BC₄²⁸⁺ as a regular pentagon, lowest π state: a lower bound from the local energy, built term by term

An electron moves around these fixed nuclei, with positions (x, y, z) in bohr:
  1: charge 5 at (1.3, 0, 0)
  2: charge 6 at (0.48, 1.13, 0)
  3: charge 6 at (−0.85, 0.7, 0)
  4: charge 6 at (−0.85, −0.7, 0)
  5: charge 6 at (0.48, −1.13, 0)
E is the lowest level that is odd in z. In atomic units, without the constant repulsion between the nuclei, H = −∇²/2 + V, where V is the sum over the nuclei of −(charge)/(distance from the nucleus). The lowest such state is χ = z times a positive function, as it has no nodes beyond those that its symmetry forces. Since ∇²χ = 0, ∇²(χf) = χΔf, where Δf = ∇²f + 2∇χ·∇f/χ.
A variational calculation with many Gaussians gives E ≈ −18.85 (computed). The task is to prove a lower bound without a basis set.

Terms that are alike share a coefficient, and are written as sums:
  Σ is over all the nuclei
  Σ_A is over nucleus 1
  Σ_B is over nuclei 2 and 5
  Σ_C is over nuclei 3 and 4
  Σ_K is over the pairs (1, 2) and (1, 5), 1.4 apart
  Σ_L is over the pairs (2, 3) and (5, 4), 1.4 apart
  Σ_M is over the pair (3, 4), 1.4 apart
Inside a sum, a is the electron's distance from the first nucleus and b from the second. So |∇a| = 1 and Δa = 4/a, and c = ∇a·∇b is the cosine of the angle between the directions to the two nuclei. Also r² = x² + y² + z².

The local energy of φ = χ exp(−S) is
  W = Hφ/φ = V + ΔS/2 − |∇S|²/2.
For any state ψ of this symmetry, integration by parts gives ⟨ψ|H − W|ψ⟩ = ∫|∇ψ − ψ∇φ/φ|²/2 ≥ 0, so E ≥ inf W (Barta's inequality). Here S must be finite inside the region. It may have cusps, but no kink across a surface, which would add a delta function to W. W is concave in the coefficients of S, so optimizing them is a convex problem with one constraint for each configuration, and only a few constraints are active. Adding a multiple of f to S changes W at the rate Δf/2 − ∇S·∇f. It can raise the best bound by at most its coefficient times the sum of these rates, weighted by the active constraints' Lagrange multipliers. Limits are for ε → 0⁺. Where W diverges, the constraint is that its leading coefficient is not negative, and the rates are those of that coefficient. The rates use the printed coefficients. Multipliers and optimized values are only computed. The multipliers add up to 1, apart from those where W diverges, and negligible ones are left out. “Proved” means that W ≥ the bound was verified for all configurations by interval arithmetic on boxes, with 1/r as a coordinate far away, and with each pole bounded through its coefficient. Proved bounds are rounded down, and the gaps and their percentages come from the bounds and E as printed.

Start with S = α Σ_A(a) + β Σ_B(a) + γ Σ_C(a), a product of orbitals on all the nuclei. W's poles at the nuclei must not be negative, so α ≥ 5/2, β ≥ 3 and γ ≥ 3. But far away all the ∇a are parallel, so |∇S|² tends to at least 841/4, and the best bound is only −841/8. S needs each cusp only near its own nucleus.

Each new term comes from a scan of simple ones, with additive constants sized from the variational calculation. Every candidate in turn is added, with all the coefficients roughly optimized, and one is picked by how close its bound comes to the computed E, with a penalty for a long formula. The other candidates shown are sampled afterwards, favouring those that gain, but leaving out any that beat it or nearly tie. Pairs of the candidates shown are tried too, though some may be skipped. A pair is kept only if it looks clearly better than those tried that include the term picked and have no tiny coefficient. The search also tries dropping a term that it added earlier, or changing any additive constant in it. These tries are reported only when they are adopted.

Round 1. About 300 candidates are tried for a term δf, including these:
  f = y²/(0.5 + r²)², Δf = 2/(0.5 + r²)² − 36y²/(0.5 + r²)³ + 24r²y²/(0.5 + r²)⁴.
  f = ln(Σ(exp(−1.5a))), for which, with m for the sum, ∇m = Σ((−1.5 exp(−1.5a))∇a), Δm = Σ((2.25 − 6/a) exp(−1.5a)) and Δf = Δm/m − |∇m|²/m².
  f = Σ_L(ab/(a + b)), Δf = Σ_L(4a/(b(a + b)) + 4b/(a(a + b)) + 2c/(a + b) − 2a(3 + c)/(a + b)² − 2b(3 + c)/(a + b)² + 4ab(1 + c)/(a + b)³).
  f = Σ_M(ln(2 + ab)), Δf = Σ_M(4a/(b(2 + ab)) + 4b/(a(2 + ab)) + 2c/(2 + ab) − a²/(2 + ab)² − b²/(2 + ab)² − 2abc/(2 + ab)²).
  f = x²y²/(0.5 + r²)², Δf = 2x²/(0.5 + r²)² + 2y²/(0.5 + r²)² − 52x²y²/(0.5 + r²)³ + 24r²x²y²/(0.5 + r²)⁴.
With all the coefficients optimized again:
  f | best δ | bound
  y²/(0.5 + r²)² | no gain (meaning under about 1% of what is left to gain)
  ln(Σ(exp(−1.5a))) | −2.6 | −19.3
  Σ_L(ab/(a + b)) | 6.4 | −29.8
  Σ_M(ln(2 + ab)) | 8.4 | −57.7
  x²y²/(0.5 + r²)² | no gain
Keep ln(Σ(exp(−1.5a))), so that S = α Σ_A(a) + β Σ_B(a) + γ Σ_C(a) + δ ln(Σ(exp(−1.5a))).
With δ = −2.66, γ = 0.18, β = 0.3 and α = −0.1, E ≥ −19.36 is proved, which leaves a gap of 0.51 to the computed E.
At the optimum, the active constraints are:
  (1) (−0.14, 0, 0.53), 1.1 from nuclei 3 and 4: multiplier 0.73
  (2) (−1.14, 0.93, 0), 0.37 from nucleus 3: multiplier 0.14
  (3) (0.8, 1.44, 0), 0.45 from nucleus 2: multiplier 0.13

Round 2. About 300 candidates are tried for a term ηf, including these:
  f = Σ_L((a − b)³), Δf = Σ_L(−12a²/b + 48a + 12b²/a − 48b − 12ac + 12bc).
  f = ln(Σ_A(exp(−2.5a)) + Σ_B(exp(−2.5a)) + 0.5 Σ_C(exp(−2.5a))).
  f = ln(Σ_A(exp(−3a)) + Σ_B(exp(−3a)) + 0.5 Σ_C(exp(−3a))).
  f = Σ_K((a − b)³), Δf = Σ_K(−12a²/b + 48a + 12b²/a − 48b − 12ac + 12bc).
  f = √(2 + r²), Δf = 5/√(2 + r²) − r²/((2 + r²)√(2 + r²)).
With all the coefficients optimized again:
  f | rates at (1), (2), (3) | weighted sum | best η | bound
  Σ_L((a − b)³) | 1.9, −15, 16 | 1.4 | 0.010 | −19.33
  ln(Σ_A(exp(−2.5a)) + Σ_B(exp(−2.5a)) + 0.5 Σ_C(exp(−2.5a))) | 0.76, −1.2, 0.46 | 0.45 | 0.36 | −19.22
  ln(Σ_A(exp(−3a)) + Σ_B(exp(−3a)) + 0.5 Σ_C(exp(−3a))) | 1.5, −2.1, 0.30 | 0.84 | 0.17 | −19.22
  Σ_K((a − b)³) | 0.77, −3.8, 6.1 | 0.82 | 0.024 | −19.33
  √(2 + r²) | 0.910, −2.12, −2.33 | 0.065 | 3.6 | −19.10
Keep √(2 + r²), so that S = α Σ_A(a) + β Σ_B(a) + γ Σ_C(a) + δ ln(Σ(exp(−1.5a))) + η√(2 + r²).
With η = 3.6, δ = −3.48, γ = −0.73, β = −0.68 and α = −0.59, E ≥ −19.11 is proved, which leaves a gap of 0.26.
At the optimum, the active constraints are:
  (1) (−0.4, 0, 0), 0.83 from nuclei 3 and 4: multiplier 0.37
  (2) (−0.4, 0.47, 0.75), 0.90 from nucleus 3: multiplier 0.22
  (3) (0.88, 1.54, 0), 0.57 from nucleus 2: multiplier 0.22
  (4) (−0.8, 1.2, 0), 0.50 from nucleus 3: multiplier 0.11
  (5) (−0.2, 0.5, 0), 0.68 from nucleus 3: multiplier 0.08

Round 3. About 290 candidates are tried for a term ζf, including these:
  f = ln(0.2 Σ_A(exp(−1.5a)) + Σ_B(exp(−1.5a)) + Σ_C(exp(−1.5a))).
  f = Σ_C(1/(2 + a²)), Δf = Σ_C(8a²/(2 + a²)³ − 10/(2 + a²)²).
  f = 1/(2 + r²), Δf = 8r²/(2 + r²)³ − 10/(2 + r²)².
  f = Σ_C(√(2 + a²)), Δf = Σ_C(5/√(2 + a²) − a²/((2 + a²)√(2 + a²))).
  f = x²/(2 + r²), Δf = 2/(2 + r²) − 18x²/(2 + r²)² + 8r²x²/(2 + r²)³.
  f = Σ_L(ln(0.2 + (a − b)²)), Δf = Σ_L(8(a − b)/(a(0.2 + (a − b)²)) − 8(a − b)/(b(0.2 + (a − b)²)) + 4(1 − c)/(0.2 + (a − b)²) + 8(a − b)²(c − 1)/(0.2 + (a − b)²)²).
  f = x²/(0.2 + r²), Δf = 2/(0.2 + r²) − 18x²/(0.2 + r²)² + 8r²x²/(0.2 + r²)³.
With all the coefficients optimized again:
  f | rates at (1), (2), (3), (4), (5) | weighted sum | best ζ | bound
  ln(0.2 Σ_A(exp(−1.5a)) + Σ_B(exp(−1.5a)) + Σ_C(exp(−1.5a))) | −2.0, 0.98, 2.2, 0.50, −2.2 | −0.16 | −0.96 | −19.034
  Σ_C(1/(2 + a²)) | −1.1, 0.19, 0.65, 0.23, −0.78 | −0.26 | −0.49 | −19.045
  1/(2 + r²) | −1.0, 0.15, 0.51, 0.47, −0.88 | −0.24 | −0.22 | −19.083
  Σ_C(√(2 + a²)) | 2.8, −0.041, −5.8, −1.8, 2.4 | −0.26 | −0.25 | −19.072
  x²/(2 + r²) | 0.23, 0.25, −0.47, 0.022, 0.44 | 0.074 | 0.14 | −19.096
  Σ_L(ln(0.2 + (a − b)²)) | −4.8, −0.15, −2.4, −1.8, 6.3 | −2.0 | −0.0034 | −19.099
  x²/(0.2 + r²) | −5.9, 0.68, −0.40, 0.44, 1.3 | −2.0 | −0.012 | −19.094
Keep ln(0.2 Σ_A(exp(−1.5a)) + Σ_B(exp(−1.5a)) + Σ_C(exp(−1.5a))), so that S = α Σ_A(a) + β Σ_B(a) + γ Σ_C(a) + δ ln(Σ(exp(−1.5a))) + η√(2 + r²) + ζ ln(0.2 Σ_A(exp(−1.5a)) + Σ_B(exp(−1.5a)) + Σ_C(exp(−1.5a))).
With ζ = −0.96, η = 3.6, δ = −2.48, γ = −0.73, β = −0.66 and α = −0.6, E ≥ −19.044 is proved, which leaves a gap of 0.19.
At the optimum, the active constraints are:
  (1) (−0.34, 0, 0), 0.87 from nuclei 3 and 4: multiplier 0.38
  (2) (−0.83, 1.2, 0), 0.50 from nucleus 3: multiplier 0.25
  (3) (−0.2, 0, 1), 1.4 from nuclei 3 and 4: multiplier 0.19
  (4) (1, 1.4, 0), 0.59 from nucleus 2: multiplier 0.07
  (5) (−0.2, 0.3, 0), 0.76 from nucleus 3: multiplier 0.06
  (6) (1.9, 0, 0), 0.60 from nucleus 1: multiplier 0.05

Round 4. About 290 candidates are tried for a term κf, including these:
  f = Σ_K((a − b)³).
  f = (x³ − 3xy²)/(2 + r²)³, Δf = −66x³/(2 + r²)⁴ + 198xy²/(2 + r²)⁴ + 48r²x³/(2 + r²)⁵ − 144r²xy²/(2 + r²)⁵.
  f = ln(Σ(exp(−3a))), for which, with m for the sum, ∇m = Σ((−3 exp(−3a))∇a), Δm = Σ((9 − 12/a) exp(−3a)) and Δf = Δm/m − |∇m|²/m².
  f = Σ_C(ln(0.5 + a²)), Δf = Σ_C(10/(0.5 + a²) − 4a²/(0.5 + a²)²).
  f = ln(Σ_A(exp(−2.5a)) + Σ_B(exp(−2.5a)) + 0.5 Σ_C(exp(−2.5a))).
  f = x²/√(0.2 + r²), Δf = −9x²/((0.2 + r²)√(0.2 + r²)) + 3r²x²/((0.2 + r²)²√(0.2 + r²)) + 2/√(0.2 + r²).
One more from the sample is left out, because its weighted sum of rates is unreliable.
With all the coefficients optimized again:
  f | rates at (1), (2), (3), (4), (5), (6) | weighted sum | best κ | bound
  Σ_K((a − b)³) | 1.2, −8.0, 0.58, 12, 1.2, 7.7 | −0.14 | no gain
  (x³ − 3xy²)/(2 + r²)³ | 0.051, −0.23, 0.00038, 0.068, −0.058, −0.040 | −0.039 | −0.56 | −19.022
  ln(Σ(exp(−3a))) | −2.0, 0.26, 5.0, 3.3, −2.2, 4.2 | 0.56 | 0.032 | −19.027
  Σ_C(ln(0.5 + a²)) | 5.5, −2.1, −2.7, −5.6, 4.6, −5.2 | 0.68 | 0.099 | −18.997
  ln(Σ_A(exp(−2.5a)) + Σ_B(exp(−2.5a)) + 0.5 Σ_C(exp(−2.5a))) | −1.7, 0.81, 3.9, 2.8, −1.9, 3.6 | 0.56 | 0.22 | −18.972
  x²/√(0.2 + r²) | −0.46, −0.042, 0.91, −2.6, 1.2, −5.7 | −0.41 | −0.015 | −19.031
Keep ln(Σ_A(exp(−2.5a)) + Σ_B(exp(−2.5a)) + 0.5 Σ_C(exp(−2.5a))), so that S = α Σ_A(a) + β Σ_B(a) + γ Σ_C(a) + δ ln(Σ(exp(−1.5a))) + η√(2 + r²) + ζ ln(0.2 Σ_A(exp(−1.5a)) + Σ_B(exp(−1.5a)) + Σ_C(exp(−1.5a))) + κ ln(Σ_A(exp(−2.5a)) + Σ_B(exp(−2.5a)) + 0.5 Σ_C(exp(−2.5a))).
With κ = 0.2, ζ = −0.92, η = 3.9, δ = −2.99, γ = −0.87, β = −0.684 and α = −0.75, E ≥ −18.978 is proved, which leaves a gap of 0.13.
At the optimum, the active constraints with the largest multipliers are:
  (1) (−0.82, 0.71, 0.58), 0.58 from nucleus 3: multiplier 0.42
  (2) (−0.1, 0.5, 0), 0.78 from nucleus 3: multiplier 0.35
  (3) (0.6, 1.2, 0.7), 0.71 from nucleus 2: multiplier 0.13
  (4) (1.8, 0, 0), 0.50 from nucleus 1: multiplier 0.04

Round 5. About 280 candidates are tried for a term νf, including these:
  f = y²/(2 + r²)², Δf = 2/(2 + r²)² − 36y²/(2 + r²)³ + 24r²y²/(2 + r²)⁴.
  f = Σ_L((a − b)²/(a + b)²), Δf = Σ_L(8(a − b)/(a(a + b)²) − 8(a − b)/(b(a + b)²) + 4(1 − c)/(a + b)² − 8(a − b)²/(a(a + b)³) − 8(a − b)²/(b(a + b)³) + 12(1 + c)(a − b)²/(a + b)⁴).
  f = Σ_M(ln(0.5 + (a − b)²)), Δf = Σ_M(8(a − b)/(a(0.5 + (a − b)²)) − 8(a − b)/(b(0.5 + (a − b)²)) + 4(1 − c)/(0.5 + (a − b)²) + 8(a − b)²(c − 1)/(0.5 + (a − b)²)²).
  f = Σ_B(√(0.2 + a²)), Δf = Σ_B(5/√(0.2 + a²) − a²/((0.2 + a²)√(0.2 + a²))).
  f = ln(Σ(exp(−4a))), for which, with m for the sum, ∇m = Σ((−4 exp(−4a))∇a), Δm = Σ((16 − 16/a) exp(−4a)) and Δf = Δm/m − |∇m|²/m².
With all the coefficients optimized again:
  f | best ν | bound
  y²/(2 + r²)² | −0.45 | −18.958
  Σ_L((a − b)²/(a + b)²) | 0.079 | −18.945
  Σ_M(ln(0.5 + (a − b)²)) | −0.011 | −18.966
  Σ_B(√(0.2 + a²)) | 0.35 | −18.970
  ln(Σ(exp(−4a))) | no gain
Keep Σ_L((a − b)²/(a + b)²), so that S = α Σ_A(a) + β Σ_B(a) + γ Σ_C(a) + δ ln(Σ(exp(−1.5a))) + η√(2 + r²) + ζ ln(0.2 Σ_A(exp(−1.5a)) + Σ_B(exp(−1.5a)) + Σ_C(exp(−1.5a))) + κ ln(Σ_A(exp(−2.5a)) + Σ_B(exp(−2.5a)) + 0.5 Σ_C(exp(−2.5a))) + ν Σ_L((a − b)²/(a + b)²).
With ν = 0.08, κ = 0.18, ζ = −1, η = 3.8, δ = −2.86, γ = −0.796, β = −0.79 and α = −0.575, E ≥ −18.948 is proved, which leaves a gap of 0.098.

So far, S = −0.575 Σ_A(a) − 0.79 Σ_B(a) − 0.796 Σ_C(a) − 2.86 ln(Σ(exp(−1.5a))) + 3.8√(2 + r²) − ln(0.2 Σ_A(exp(−1.5a)) + Σ_B(exp(−1.5a)) + Σ_C(exp(−1.5a))) + 0.18 ln(Σ_A(exp(−2.5a)) + Σ_B(exp(−2.5a)) + 0.5 Σ_C(exp(−2.5a))) + 0.08 Σ_L((a − b)²/(a + b)²)
gives E ≥ −18.948. The gap is 0.52% of the binding energy, −E.

The search went further. Those steps are left out, as each gained little or was not proved, but they did lead to a better bound. The best one proved is E ≥ −18.934, which leaves a gap of 0.084, and comes from
  S = −0.618 Σ_A(a) − 0.8 Σ_B(a) − 0.76 Σ_C(a) − 2.865 ln(Σ(exp(−1.5a))) + 3.8√(2 + r²) − ln(0.2 Σ_A(exp(−1.5a)) + Σ_B(exp(−1.5a)) + Σ_C(exp(−1.5a))) + 0.19 ln(Σ_A(exp(−2.5a)) + Σ_B(exp(−2.5a)) + 0.5 Σ_C(exp(−2.5a))) + 0.087 Σ_L((a − b)²/(a + b)²) − 0.15x/√(2 + r²).